Bound states of a waveguide link with two leads

· ↑
A B
· ↓

The lettered columns are 1 and 1 wide, and the row is 1 high. Each arrow continues its row or column to infinity. With hard walls, bound the eigenvalues λₙ of −∇² below the continuum.

Bounds are rounded outwards (lower ones down, upper ones up). Gaps and percentages come from the printed numbers.

The leads are 1 wide, so the continuum's edge is π² = 9.869604. Cutting off the leads and separating these pieces, with Neumann conditions on all sides that aren't entirely wall, can only lower any level that lies below the edge:

piece | size | hard on | levels/π²
A | 1×1 | left, bottom, top | too high: (1/2)² + 1 = 5/4
B | 1×1 | right | (1/2)² + 0 = 1/4; too high: (1/2)² + 1 = 5/4

With one value below 1, at most one level lies there. Hard walls around AB give 5/4, too high to show binding.

Cut each lead off. A hard wall at the cut raises the levels. A Robin wall with the coefficient κ = √(t − ε), where t is that lead's threshold, can only lower any level that lies below the energy ε. With ε at the edge, finite elements (Lehmann–Goerisch from below, Ritz from above) bracket the count:

lead kept, in widths | Robin levels ≥ | hard levels ≤ | count | time
0 | 6.207, 16.27 | 12.34 | 0 to 1 | 0.3 s
1/2 | 7.642, 12.05 | 8.669, 16.71 | 1 | 0.2 s
3/2 | 8.001, 10.44 | 8.064, 12.19 | 1 | 0.3 s

Putting ε at the level gives the lower bound below, and trial tails that decay at the rate κ give the upper one. Binding is the edge minus the upper bound.

n | κ | lower | upper | binding/edge | gap/binding
1 | 1.355 | 8.03175 | 8.03187 | 18.6% | 0.0065%

So exactly one level lies below the edge.